Local energies for Rydberg atoms with blockade on a sawtooth ring of four triangles

The bonds ⟨ij⟩ are 1–2, 1–3, 1–7, 1–8, 2–3, 3–4, 3–5, 4–5, 5–6, 5–7, 6–7, 7–8. Each atom is 0 or 1 (excited, at energy δ), and bonded atoms are never both excited. Each allowed flip has amplitude −g. Enclose the lowest eigenvalue E₀ for
  (a) g = 2; δ = −1
  (b) g = 3; δ = −2
  (c) g = 3; δ = 4

Bounds are rounded outwards (lower ones down, upper ones up). Percentages come from the rounded numbers as printed.

(a) No off-diagonal element is positive, so by Perron–Frobenius some ground state is nonnegative and has every symmetry. Up to the site permutations (1 3 5 7)(2 4 6 8) and (1 3)(4 8)(5 7), the amplitudes (with their weights) are ψ₁ on 00000000 (1), ψ₂ on 10000000 (4), ψ₃ on 01000000 (4), ψ₄ on 10010000 (8), ψ₅ on 10001000 (2), ψ₆ on 01010000 (4), ψ₇ on 01000100 (2), ψ₈ on 10010100 (4), ψ₉ on 01010100 (4), ψ₁₀ on 01010101 (1). The weight w counts the configurations that share an amplitude. H is symmetric for the squared norm Σ wψ², and ⟨H⟩ = Σ wψ(Hψ)/Σ wψ². On the amplitudes, H acts as
  (Hψ)₁ = −8ψ₂ − 8ψ₃
  (Hψ)₂ = −2ψ₁ − ψ₂ − 4ψ₄ − 2ψ₅
  (Hψ)₃ = −2ψ₁ − ψ₃ − 4ψ₄ − 4ψ₆ − 2ψ₇
  (Hψ)₄ = −2ψ₂ − 2ψ₃ − 2ψ₄ − 2ψ₈
  (Hψ)₅ = −4ψ₂ − 2ψ₅
  (Hψ)₆ = −4ψ₃ − 2ψ₆ − 2ψ₈ − 4ψ₉
  (Hψ)₇ = −4ψ₃ − 2ψ₇ − 4ψ₉
  (Hψ)₈ = −4ψ₄ − 2ψ₆ − 3ψ₈
  (Hψ)₉ = −4ψ₆ − 2ψ₇ − 3ψ₉ − 2ψ₁₀
  (Hψ)₁₀ = −8ψ₉ − 4ψ₁₀
The row sums are −16, −9, −13, −8, −6, −12, −10, −9, −11, −12, so E₀ ≥ −16 (Gershgorin).

For any positive ψ, the lowest level is a weighted average of the entry-by-entry ratios Hψ/ψ, as the overlap of ψ with that nonnegative ground state shows. So the least ratio is a lower bound (Barta), while ⟨H⟩ is an upper bound. ψ = (5, 2, 4, 2, 1, 4, 4, 2, 4, 5) gives Hψ = (−48, −22, −46, −20, −10, −44, −40, −22, −46, −52), with ratios −9.6, −11, −11.5, −10, −10, −11, −10, −11, −11.5, −10.4. The least gives E₀ ≥ −23/2 = −11.5, and ⟨H⟩ = (−240 − 176 − 736 − 320 − 20 − 704 − 320 − 176 − 736 − 260)/(25 + 16 + 64 + 32 + 2 + 64 + 32 + 16 + 64 + 25) = −922/85 ≤ −10.8470.

ψ = (15, 6, 14, 6, 3, 15, 13, 7, 15, 17) gives Hψ = (−160, −66, −154, −66, −30, −160, −142, −75, −165, −188), with ratios of about −10.67, −11, −11, −11, −10, −10.67, −10.92, −10.71, −11, −11.06. The least gives E₀ ≥ −188/17 ≥ −11.0589, and ⟨H⟩ = (−2400 − 1584 − 8624 − 3168 − 180 − 9600 − 3692 − 2100 − 9900 − 3196)/(225 + 144 + 784 + 288 + 18 + 900 + 338 + 196 + 900 + 289) ≤ −10.8878.

Hence −11.0589 ≤ E₀ ≤ −10.8878, a gap of 2.5% of the trial energy's depth below the best unsymmetrized configuration (at −4). Numerically (uncertified) E₀ ≈ −10.8908, so the lower bound has 98% of the slack.

(b) Now
  (Hψ)₁ = −12ψ₂ − 12ψ₃
  (Hψ)₂ = −3ψ₁ − 2ψ₂ − 6ψ₄ − 3ψ₅
  (Hψ)₃ = −3ψ₁ − 2ψ₃ − 6ψ₄ − 6ψ₆ − 3ψ₇
  (Hψ)₄ = −3ψ₂ − 3ψ₃ − 4ψ₄ − 3ψ₈
  (Hψ)₅ = −6ψ₂ − 4ψ₅
  (Hψ)₆ = −6ψ₃ − 4ψ₆ − 3ψ₈ − 6ψ₉
  (Hψ)₇ = −6ψ₃ − 4ψ₇ − 6ψ₉
  (Hψ)₈ = −6ψ₄ − 3ψ₆ − 6ψ₈
  (Hψ)₉ = −6ψ₆ − 3ψ₇ − 6ψ₉ − 3ψ₁₀
  (Hψ)₁₀ = −12ψ₉ − 8ψ₁₀
The row sums are −24, −14, −20, −13, −10, −19, −16, −15, −18, −20, so E₀ ≥ −24.

ψ = (4, 2, 4, 2, 1, 5, 4, 3, 5, 6) gives Hψ = (−72, −31, −74, −35, −16, −83, −70, −45, −90, −108), with ratios −18, −15.5, −18.5, −17.5, −16, −16.6, −17.5, −15, −18, −18. The least gives E₀ ≥ −37/2 = −18.5, and ⟨H⟩ = (−288 − 248 − 1184 − 560 − 32 − 1660 − 560 − 540 − 1800 − 648)/(16 + 16 + 64 + 32 + 2 + 100 + 32 + 36 + 100 + 36) = −3760/217 ≤ −17.3271.

ψ = (9, 4, 9, 4, 2, 10, 9, 5, 11, 14) gives Hψ = (−156, −65, −156, −70, −32, −175, −156, −84, −195, −244), with ratios of about −17.33, −16.25, −17.33, −17.5, −16, −17.5, −17.33, −16.8, −17.73, −17.43. The least gives E₀ ≥ −195/11 ≥ −17.7273, and ⟨H⟩ = (−1404 − 1040 − 5616 − 2240 − 128 − 7000 − 2808 − 1680 − 8580 − 3416)/(81 + 64 + 324 + 128 + 8 + 400 + 162 + 100 + 484 + 196) ≤ −17.4175.

Hence −17.7273 ≤ E₀ ≤ −17.4175, a gap of 3.3% of the trial energy's depth below the best unsymmetrized configuration (at −8). Numerically E₀ ≈ −17.4316, so the lower bound has 95% of the slack.

(c) Now
  (Hψ)₁ = −12ψ₂ − 12ψ₃
  (Hψ)₂ = −3ψ₁ + 4ψ₂ − 6ψ₄ − 3ψ₅
  (Hψ)₃ = −3ψ₁ + 4ψ₃ − 6ψ₄ − 6ψ₆ − 3ψ₇
  (Hψ)₄ = −3ψ₂ − 3ψ₃ + 8ψ₄ − 3ψ₈
  (Hψ)₅ = −6ψ₂ + 8ψ₅
  (Hψ)₆ = −6ψ₃ + 8ψ₆ − 3ψ₈ − 6ψ₉
  (Hψ)₇ = −6ψ₃ + 8ψ₇ − 6ψ₉
  (Hψ)₈ = −6ψ₄ − 3ψ₆ + 12ψ₈
  (Hψ)₉ = −6ψ₆ − 3ψ₇ + 12ψ₉ − 3ψ₁₀
  (Hψ)₁₀ = −12ψ₉ + 16ψ₁₀
The row sums are −24, −8, −14, −1, 2, −7, −4, 3, 0, 4, so E₀ ≥ −24.

ψ = (6, 2, 3, 1, 1, 2, 2, 1, 1, 1) gives Hψ = (−60, −19, −30, −10, −4, −11, −8, 0, −9, 4), with ratios −10, −9.5, −10, −10, −4, −5.5, −4, 0, −9, 4. The least gives E₀ ≥ −10, and ⟨H⟩ = (−360 − 152 − 360 − 80 − 8 − 88 − 32 − 36 + 4)/(36 + 16 + 36 + 8 + 2 + 16 + 8 + 4 + 4 + 1) = −1112/131 ≤ −8.4885.

ψ = (18, 6, 8, 3, 3, 4, 4, 2, 2, 1) gives Hψ = (−168, −57, −76, −24, −12, −34, −28, −6, −15, −8), with ratios of about −9.33, −9.5, −9.5, −8, −4, −8.5, −7, −3, −7.5, −8. The least gives E₀ ≥ −19/2 = −9.5, and ⟨H⟩ = (−3024 − 1368 − 2432 − 576 − 72 − 544 − 224 − 48 − 120 − 8)/(324 + 144 + 256 + 72 + 18 + 64 + 32 + 16 + 16 + 1) = −8416/943 ≤ −8.9247.

Hence −9.5 ≤ E₀ ≤ −8.9247, a gap of 6.4% of the trial energy's depth below the best unsymmetrized configuration (at 0). Numerically E₀ ≈ −9.0199, so the lower bound has 83% of the slack.